Ground state of 27 particles with the Coulomb repulsion 1/r on a hemisphere

27 identical classical particles lie on the part z ≥ 0 of the sphere ρ² + z² = 1 (ρ is the distance from the z axis). Each of the 351 pairs adds v = 1/r, with r the straight-line distance. Enclose the lowest energy E₀ over all configurations.

Bounds, including the cost of any other n, are rounded outwards (lower ones down, upper ones up). Gaps come from the printed bounds.

The tangent in r² at r = 1.44 gives v ≥ 1.0416 − 0.16745r² (rounded outwards). All points lie in a ball of squared radius 1, so Σ_pairs r² ≤ 729, and E₀ ≥ 243.5. A regular 27-gon at ρ = 1 has the distances 0.232, 0.461, 0.684, 0.898, 1.099, 1.286, 1.455, 1.604, 1.732, 1.836, 1.916, 1.97, 1.997. Unrounded, they give v = 4.31, 2.17, 1.46, 1.11, 0.910, 0.778, 0.687, 0.623, 0.577, 0.545, 0.522, 0.508, 0.501, so E₀ ≤ 397.0.

The best of 600 numerical descents (point group Cs), with its particles grouped by place on the meridian, and with distances and energies from the unrounded positions:
particles | ρ | z | azimuths φ (°) | nearest r | Σv within
4 | 0.42 to 0.43 | 0.906 | 60 150 240 330 | 0.577 | 9.022
8 | 0.82 to 0.85 | 0.52 to 0.57 | 15 60 105 150 195 240 285 330 | 0.54 to 0.61 | 26.686
15 | 1 | 0 | 0 24 48 72 96 120 144 168 192 216 240 264 288 312 336 | 0.41 to 0.42 | 101.456
Pairs between rows add 35.825 (1 with 2), 44.020 (1 with 3), 105.320 (2 with 3). The total, verified and rounded up, gives E₀ ≤ 322.329.

Let K(x, x′) = Σ_m K_m(s, s′) cos m(φ − φ′), s being the place on the meridian. If each K_m is a positive semidefinite form in a few functions of s, then Σ_ij K, with i = j included, is a sum of squares. Subtracting it and sharing the one-body terms among the pairs gives E₀ ≥ 351 min [v − 2K(x, x′) + W(x) + W(x′)] with W = −K(x, x)/26. With functions adapted to the trial configuration above, a semidefinite program picks K at sampled positions, and the minimum is then bounded rigorously on small cells that cover all positions. Its dual, the relaxed optimum, is a pair distribution that no configuration need have. The table gives its (uncertified) particle count and mean z in zones cut midway between the rows above. Gaps are relative to 27a|v′(a)| = 65.2, with a = 0.414 the median nearest distance.
functions for m = 0, 1, … | relaxed optimum | lower bound | gap | seconds
4 2 2 1 1 | 4.8 at 0.84, 2.36 at 0.7, 19.84 at ≈0 | 296.5 | 40% | 5.2
5 4 3 2 2 1 1 | 2.15 at 0.92, 7.02 at 0.66, 17.83 at ≈0 | 311.7 | 16% | 5.1
7 5 5 4 4 3 2 2 1 1 | 3.24 at 0.92, 7.78 at 0.58, 15.98 at ≈0 | 320.09 | 3.4% | 7.1
9 8 7 6 6 5 5 4 4 3 3 2 2 1 | 3.66 at 0.91, 8.21 at 0.56, 15.13 at ≈0 | 322.248 | 0.12% | 20
12 10 9 9 8 8 7 7 6 6 5 4 4 4 3 2 2 1 1 | 3.79 at 0.91, 8.16 at 0.55, 15.05 at ≈0 | 322.279 | 0.077% | 24

A harmonic costs nothing on a thin ring where its own sum vanishes. On the trial's largest row, the unrounded angles give Σ_ij cos m(φ − φ′) = 5×10⁻⁶, 8×10⁻⁸, 7×10⁻⁵, 0.01, 1×10⁻⁶, 1×10⁻⁶, 0.01, 0.01, 1×10⁻⁶, 9×10⁻⁶, 0.06, 0.001, 2×10⁻⁶, 0.001 for m = 1 to 14. Most of the best kernel's gap of 0.050 is lost in passing from sampled positions to whole cells.

The number n of particles with z > cos(7π/32) ≈ 0.773 is 4 in the trial and 3.79 in the best kernel's relaxed optimum. Once n is fixed, pairs with two, one or no particles there can have separate minima. For n = 4 a new kernel gives 6 × 0.925864 + 92 × 0.922432 + 253 × 0.916471 ≥ 322.286. One more kernel is made for n = 0 to 3 together and one for n = 5 to 27 together (128 s in all), and each n takes the best bound from any kernel, the earlier ones included:
n | E, at least
0 to 1 | 322.644
2 | 322.529
3 | 322.353
4 | 322.286
5 | 322.474
6 | 322.704
7 to 27 | 322.926
Every ground state thus has n = 4, and any other n costs at least 0.024 more. In all, 322.286 ≤ E₀ ≤ 322.329, a gap of 0.066% against the tangent's 121%.